Two-dimensional LiH³⁺ at a bond length of 1.5, odd in x: a short moment bootstrap, with its complete proof

An electron moves in the xz plane around two fixed nuclei on the z axis: A, of charge 3, at z = −0.75, and B, of charge 1, at z = 0.75. Its distances are a from A and b from B. E is the lowest level that is odd in x. In atomic units, without the constant Coulomb energy between A and B,
  H = −∇²/2 + V, with V = −3/a − 1/b.
A large variational calculation gives E ≈ −2.63689 (computed), and the continuum for this symmetry starts at 0. The task is to bound E from below without a basis set, by a proof that can be checked by hand.

Use the elliptic coordinates λ = 2(a + b)/3 and μ = 2(a − b)/3, and let p = λ² − μ², so that λ ≥ 1, −1 ≤ μ ≤ 1 and V = 8μ/(3p) − 16λ/(3p). The lowest state is unique and has no nodes beyond those that its symmetry forces, so it is χ times a function of λ and μ, where χ = x. As ∇²χ = 0, ∇²(χf) = χΔf, where Δf = ∇²f + 2∇χ·∇f/χ. Then
  |∇λ|² = 16(λ² − 1)/(9p), |∇μ|² = 16(1 − μ²)/(9p), ∇λ·∇μ = 0, Δλ = 16λ/(3p), Δμ = −16μ/(3p).

Let ψ be the lowest state, ⟨X⟩ the mean of X with weight |ψ|², and g = ∇ ln(ψ/χ). For any function f, ⟨f(H − E)⟩ = 0, which after integrating by parts reads
  ⟨f|g|²/2 + f(V − E) − Δf/4⟩ = 0.
For any vector field Y, integrating by parts gives
  ⟨Y·g + div Y/2⟩ = 0,
where div includes the weight |χ|², so that div(h∇v) = ∇h·∇v + hΔv. Here Y and ∇f must stay bounded near the charges, have no jumps, and grow at most like a power, so that no boundary term is left. The bootstrap keeps a few of these identities, forgets that they come from a wave function, and allows any probability distribution of the configuration and of g that satisfies them. The bound is the lowest energy of any allowed distribution. An identity that this distribution already satisfies can't improve it alone. One that it violates may not either, if other distributions tie with it. To prove a bound, add the identities with multipliers, so that f and Y become sums. Completing the square in g gives
  ⟨f(V − E) − Δf/4 + div Y/2 − |Y|²/(2f)⟩ ≤ 0, provided that f ≥ 0.
So if the function in these brackets is nowhere negative with E₀ in place of E, then (E − E₀)⟨f⟩ ≥ 0, and E ≥ E₀. “Proved” means that this was verified rigorously for all configurations by Bernstein subdivision. Proved bounds are rounded outwards. Limits are for ε → 0⁺, and a vanishing probability can still add to a mean that is large there. The distributions are rounded, so they meet even the kept identities only to within about 3% of their terms.

Each round scans a list of 18 simple identities for single additions, taking each f with its matching Y. It also looks for groups, by adding all the identities up to some degree and, if they gain, dropping the least useful in turn. It sets aside additions that gain too little, are numerically doubtful, or would bring more than 6 new identities or 9 in all. Of the rest it keeps the one with the largest estimate of ln(old gap/new gap)/(n + 1), even if another has a better bound. Here n is the number of identities added, and the gap is to the computed E. Any other additions shown are picked afterwards, and only if their bounds are worse and don't nearly tie. The tests on the distributions also come afterwards, and play no part in the choice.

Start with (1) and (2):
  (1) f = 1: ⟨|g|²⟩/2 + 8⟨μ/p⟩/3 − 16⟨λ/p⟩/3 − E = 0.
  (2) Y = ∇λ: ⟨∇λ·g⟩ + 8⟨λ/p⟩/3 = 0.
With f = 1 and Y = 3∇λ, E ≥ −8 is proved.
The allowed distribution with the lowest energy is about this one (computed), which no wave function has:
  probability 1 at λ = 1/ε + 1, μ = 0 (far away, in the midplane), with g = −3∇λ
  probability 4ε at λ = 1, μ = ε − 1 (at A), with g = −3∇λ

Round 1. Some of the candidate identities, tested on this distribution with E = −8:
  (3) Y = μ∇μ: ⟨μ∇μ·g⟩ + 8⟨1/p⟩/9 − 32⟨μ²/p⟩/9 = 0.
    Here the left side is 0 + 1.78 − 7.11 ≈ −5.33.
  (4) Y = ∇μ: ⟨∇μ·g⟩ − 8⟨μ/p⟩/3 = 0.
    Here the left side is 0 + 5.33 ≈ 5.33.
  (5) Y = λ∇μ: ⟨λ∇μ·g⟩ − 8⟨λμ/p⟩/3 = 0.
    Here the left side is 0 + 5.33 ≈ 5.33.
Adding identities to those kept so far would give (computed):
  (3): E ≥ −3.1
  (4): E ≥ −3.6
  (5): E ≥ −4.5
Keep (3). With f = 1 and Y = 1.83∇λ − 1.5μ∇μ, E ≥ −3.13 is proved.
The allowed distribution with the lowest energy is about this one (computed), which no wave function has:
  probability 1 at λ = 1.49, μ = −0.66 (0.62 from A), with g = −1.83∇λ − 0.99∇μ

Round 2. Some of the candidate identities, tested on this distribution with E = −3.13:
  (6) f = μ: ⟨μ|g|²⟩/2 + 4⟨μ/p⟩/3 − 16⟨λμ/p⟩/3 + 8⟨μ²/p⟩/3 − E⟨μ⟩ = 0.
    Here the left side is −1.53 − 0.49 + 2.94 + 0.65 − 2.07 ≈ −0.50.
  (7) Y = μ∇λ: ⟨μ∇λ·g⟩ + 8⟨λμ/p⟩/3 = 0.
    Here the left side is 1.47 − 1.47 ≈ 0.00.
  (8) Y = μ²∇λ: ⟨μ²∇λ·g⟩ + 8⟨λμ²/p⟩/3 = 0.
    Here the left side is −0.969 + 0.970 ≈ 0.001.
  (9) f = λ: ⟨λ|g|²⟩/2 − 4⟨λ/p⟩/3 − 16⟨λ²/p⟩/3 + 8⟨λμ/p⟩/3 − E⟨λ⟩ = 0.
    Here the left side is 3.44 − 1.11 − 6.64 − 1.47 + 4.66 ≈ −1.12.
  (10) Y = λ∇λ: ⟨λ∇λ·g⟩ + 32⟨λ²/p⟩/9 − 8⟨1/p⟩/9 = 0.
    Here the left side is −3.31 + 4.42 − 0.50 ≈ 0.61.
  (4) as above.
    Here the left side is −0.557 + 0.986 ≈ 0.429.
Adding identities to those kept so far would give (computed):
  (6) and (7): E ≥ −2.88
  (8): no gain (meaning under about 1% of what is left to gain)
  (9) and (10): no gain
  (4): E ≥ −2.73
Keep (4). With f = 1 and Y = 1.65∇λ + (1.05 − 0.44μ)∇μ, E ≥ −2.729 is proved.
The allowed distribution with the lowest energy is about this one (computed), which no wave function has:
  probability 0.923 at λ = 1.55, μ = −0.64 (0.68 from A), with g = −1.65∇λ − 1.33∇μ
  probability 0.077 at λ = 1.55, μ = 1 (on the axis, 0.41 from B), with g = −1.65∇λ − 0.61∇μ

Round 3. Some of the candidate identities, tested on this distribution with E = −2.729:
  (9) as above.
    Here the left side is 3.39 − 1.07 − 6.64 − 1.00 + 4.23 ≈ −1.09.
  (10) as above.
    Here the left side is −3.30 + 4.43 − 0.46 ≈ 0.67.
  (11) Y = μ²∇μ: ⟨μ²∇μ·g⟩ + 16⟨μ/p⟩/9 − 40⟨μ³/p⟩/9 = 0.
    Here the left side is −0.265 − 0.429 + 0.296 ≈ −0.398.
Adding identities to those kept so far would give (computed):
  (9) and (10): E ≥ −2.723
  (11): E ≥ −2.672
Keep (11). The optimum is near f = 1 and Y = 1.63∇λ + (1.15 − 0.41μ − 0.147μ²)∇μ.
The search goes on, and adds identities in one more round. A short proof is then sought for each round in turn, from the last back, and this is the latest round that gives one. The best bound proved along the way, by Bernstein subdivision, is E ≥ −2.6433, with f = 1 + 0.007λ² − 0.1348μ² and Y = (1.5459 + 0.08λ − 0.24μ²)∇λ + (1.1847 − 0.5162μ − 0.325μ²)∇μ.

No short proof is found for E₀ = −2.676, so settle for E₀ = −2.69. Try larger and larger scales for the multipliers, rounding them to whole numbers one at a time and optimizing the rest again. The shortest proof found has f = 22 and Y = 36∇λ + (25 − 9μ − 3μ²)∇μ. Then
  Δf = 0
  div Y = −16(3 − 36λ + 27μ − 12μ² − 5μ³)/(3p)
  |Y|² = 2304(λ² − 1)/p + 16(1 − μ²)(25 − 9μ − 3μ²)²/(9p)
  U = f(V − E₀) − Δf/4 + div Y/2 = (8877p − 400(3 + 8λ + 5μ − 12μ² − 5μ³))/(150p)
No term of f is negative, so it remains to show that 2fU ≥ |Y|². Multiply by D = 225(λ² − μ²), which is positive:
  2DU = −3600 − 9600λ − 6000μ + 26631λ² − 12231μ² + 6000μ³
  D|Y|² = −268400 − 180000μ + 518400λ² − 277600μ² + 201600μ³ + 31200μ⁴ − 21600μ⁵ − 3600μ⁶
  N = D(2fU − |Y|²) = 189200 − 211200λ + 48000μ + 67482λ² + 8518μ² − 69600μ³ − 31200μ⁴ + 21600μ⁵ + 3600μ⁶
N/(Df²) is lowest near λ = 1.6, μ = −1, so try simple squares, including some that are small there, along with factors that can't be negative in any configuration, and choose among them by linear programming:
  N = 6353(5 − 3λ)² + 880(1 − μ²)(3 + 5μ)² + 2(1 − μ²)(181 + 2800μ² + 3600μ⁴) + 10800(1 + μ)²(1 − μ²)² + 10305(λ − 1)² + 988
In the final forms, every term is a product of squares and of factors that are nonnegative in the allowed ranges, so N ≥ 0 everywhere, and E ≥ −2.69.